A sum of squares for an Ising model with transverse fields on some sites on a graph of five sites and five bonds

Each site has a spin ½ with Pauli matrices X, Y, Z, and a string is a product of these. Enclose the lowest eigenvalue E₀ of
  (a) H = Z₁Z₂ + Z₂Z₃ + Z₂Z₄ + Z₂Z₅ − Z₄Z₅ − X₂ − 3X₃ − 4X₅
  (b) H = −Z₁Z₂ − Z₂Z₃ − Z₂Z₄ − Z₂Z₅ − Z₄Z₅ − X₂ − 2X₄
  (c) H = −Z₁Z₂ − Z₂Z₃ − Z₂Z₄ − Z₂Z₅ − Z₄Z₅ − X₂ − 3X₃ − 3X₄

Bounds are rounded outwards (lower ones down, upper ones up). Unless stated otherwise, percentages come from the rounded numbers as printed.

(a) Giving each term its own lowest eigenvalue, E₀ ≥ −13. The aim is to write the energy as a constant plus squares A†A, whose means cannot be negative. In A†A, two strings with real coefficients leave a cross term only if they commute, and a relative factor i reverses that. Take
  A₁ = 9 + 2Z₂Z₅ − 2Z₄Z₅ − 8X₅
    A₁² = 153 + 36Z₂Z₅ − 36Z₄Z₅ − 144X₅ − 8Z₂Z₄
  A₂ = 3 + Z₂Z₃ − 3X₃
    A₂² = 19 + 6Z₂Z₃ − 18X₃
  A₃ = 2 + Z₁Z₂ + Z₂Z₄ − X₂
    A₃² = 7 + 4Z₁Z₂ + 4Z₂Z₄ − 4X₂ + 2Z₁Z₄
Let W = A₁² + 6A₂² + 9A₃², and compare it with the energy term by term:
operator | coefficient in W | in 36H
Z₁Z₂ | 9·4 = 36 | 36
Z₂Z₃ | 6·6 = 36 | 36
Z₂Z₄ | −8 + 9·4 = 28 | 36
Z₂Z₅ | 36 | 36
Z₄Z₅ | −36 | −36
X₂ | 9·(−4) = −36 | −36
X₃ | 6·(−18) = −108 | −108
X₅ | −144 | −144
Z₁Z₄ | 9·2 = 18 | 0
1 | 153 + 6·19 + 9·7 = 330 | 0
So 36H = W − 330 + 8Z₂Z₄ − 18Z₁Z₄. As ⟨W⟩ ≥ 0 and no string's mean exceeds 1 in size, E₀ ≥ (−330 − 8 − 18)/36 = −89/9 ≥ −9.8889.

For an upper bound, take these blocks side by side (unnormalized, with Z = 1 on ↑):
  5|↓↑⟩ + |↓↓⟩ on sites 1 and 2, with ⟨X₂⟩ = 5/13, ⟨Z₂⟩ = 12/13, ⟨Z₁Z₂⟩ = −12/13
  3|↑⟩ + 4|↓⟩ on site 3, with ⟨X₃⟩ = 24/25, ⟨Z₃⟩ = −7/25
  2|↓↑⟩ + 3|↓↓⟩ on sites 4 and 5, with ⟨Z₄⟩ = −1, ⟨X₅⟩ = 12/13, ⟨Z₅⟩ = −5/13, ⟨Z₄Z₅⟩ = 5/13
A term's mean is the product of its parts' means in the blocks. This gives ⟨H⟩ = −12/13 + (12/13)·(−7/25) + (12/13)·(−1) + (12/13)·(−5/13) − 5/13 − 5/13 − 3·(24/25) − 4·(12/13) = −8282/845 ≤ −9.8011.

Hence −9.8889 ≤ E₀ ≤ −9.8011, a gap of 0.90% of the trial energy's depth below the spectrum's mean (at 0). Numerically (uncertified) E₀ ≈ −9.8300, so the lower bound has 67% of the slack. Of the unrounded lower bound's slack in the ground state, in shares rounded to add up, the squares in turn hold 6%, 16%, 49%, and the leftover terms 29%.

(b) Term by term, E₀ ≥ −8. H is unchanged by the site permutation (1 3). Average the ground state over the group that this generates, and write ≃ between operators that then have equal means. Then H ≃ −2Z₁Z₂ − Z₂Z₄ − Z₂Z₅ − Z₄Z₅ − X₂ − 2X₄. Take
  A₁ = 3 − Z₂Z₄ − Z₄Z₅ − 2X₄
    A₁² = 15 − 6Z₂Z₄ − 6Z₄Z₅ − 12X₄ + 2Z₂Z₅
  A₂ = 4 − 10Z₂Z₅ + 3iY₂Z₅ + 6Z₃Z₅
    A₂†A₂ = 161 − 80Z₂Z₅ + 48Z₃Z₅ − 60X₂ − 120Z₂Z₃ ≃ 161 − 80Z₂Z₅ + 48Z₁Z₅ − 60X₂ − 120Z₁Z₂
Let W = 10A₁² + A₂†A₂:
operator | in W | in 60H
Z₁Z₂ | −120 | −120
Z₂Z₄ | 10·(−6) = −60 | −60
Z₂Z₅ | 10·2 − 80 = −60 | −60
Z₄Z₅ | 10·(−6) = −60 | −60
X₂ | −60 | −60
X₄ | 10·(−12) = −120 | −120
Z₁Z₅ | 48 | 0
1 | 10·15 + 161 = 311 | 0
So 60H ≃ W − 311 − 48Z₁Z₅. Thus E₀ ≥ (−311 − 48)/60 = −359/60 ≥ −5.9834.

For an upper bound, take these blocks side by side:
  |↓↑⟩ + 7|↓↓⟩ on sites 1 and 2, with ⟨X₂⟩ = 7/25, ⟨Z₂⟩ = −24/25, ⟨Z₁Z₂⟩ = 24/25
  |↓⟩ on site 3, with ⟨Z₃⟩ = −1
  2|↑↓⟩ + 5|↓↓⟩ on sites 4 and 5, with ⟨X₄⟩ = 20/29, ⟨Z₄⟩ = −21/29, ⟨Z₅⟩ = −1, ⟨Z₄Z₅⟩ = 21/29
This gives ⟨H⟩ = −24/25 − (−24/25)·(−1) − (−24/25)·(−21/29) − (−24/25)·(−1) − 21/29 − 7/25 − 2·(20/29) = −864/145 ≤ −5.9586.

Hence −5.9834 ≤ E₀ ≤ −5.9586, a gap of 0.42% of the trial energy's depth below the spectrum's mean (at 0). Numerically E₀ ≈ −5.9644, so the lower bound has 77% of the slack. The squares hold 67%, 33%, and the leftover terms 0%.

(c) Term by term, E₀ ≥ −12. Take
  A₁ = 3 − Z₂Z₃ − 3X₃
    A₁² = 19 − 6Z₂Z₃ − 18X₃
  A₂ = 2 − 2Z₂Z₅ − 2X₂ − iZ₁Y₂ + Z₁Z₅
    A₂†A₂ = 14 − 8Z₂Z₅ − 8X₂ + 4Z₁Z₅ − 8Z₁Z₂
  A₃ = 4 − Z₂Z₄ − Z₄Z₅ − 3X₄
    A₃² = 27 − 8Z₂Z₄ − 8Z₄Z₅ − 24X₄ + 2Z₂Z₅
Let W = 4A₁² + 3A₂†A₂ + 3A₃²:
operator | in W | in 24H
Z₁Z₂ | 3·(−8) = −24 | −24
Z₂Z₃ | 4·(−6) = −24 | −24
Z₂Z₄ | 3·(−8) = −24 | −24
Z₂Z₅ | 3·(−8) + 3·2 = −18 | −24
Z₄Z₅ | 3·(−8) = −24 | −24
X₂ | 3·(−8) = −24 | −24
X₃ | 4·(−18) = −72 | −72
X₄ | 3·(−24) = −72 | −72
Z₁Z₅ | 3·4 = 12 | 0
1 | 4·19 + 3·14 + 3·27 = 199 | 0
So 24H = W − 199 − 6Z₂Z₅ − 12Z₁Z₅. Thus E₀ ≥ (−199 − 6 − 12)/24 = −217/24 ≥ −9.0417.

For an upper bound, take these blocks side by side:
  |↓⟩ on site 1, with ⟨Z₁⟩ = −1
  |↑↑↓⟩ + |↑↓↓⟩ + 5|↓↑↓⟩ + 7|↓↓↓⟩ on sites 2, 3 and 5, with ⟨X₂⟩ = ⟨Z₂Z₃⟩ = 6/19, ⟨Z₂⟩ = −18/19, ⟨X₃⟩ = ⟨Z₂Z₅⟩ = 18/19, ⟨Z₅⟩ = −1
  |↑⟩ + 2|↓⟩ on site 4, with ⟨X₄⟩ = 4/5, ⟨Z₄⟩ = −3/5
This gives ⟨H⟩ = −(−1)·(−18/19) − 6/19 − (−18/19)·(−3/5) − 18/19 − (−3/5)·(−1) − 6/19 − 3·(18/19) − 3·(4/5) = −849/95 ≤ −8.9368.

Hence −9.0417 ≤ E₀ ≤ −8.9368, a gap of 1.2% of the trial energy's depth below the spectrum's mean (at 0). Numerically E₀ ≈ −8.9558, so the lower bound has 82% of the slack. The squares hold 10%, 37%, 32%, and the leftover terms 21%.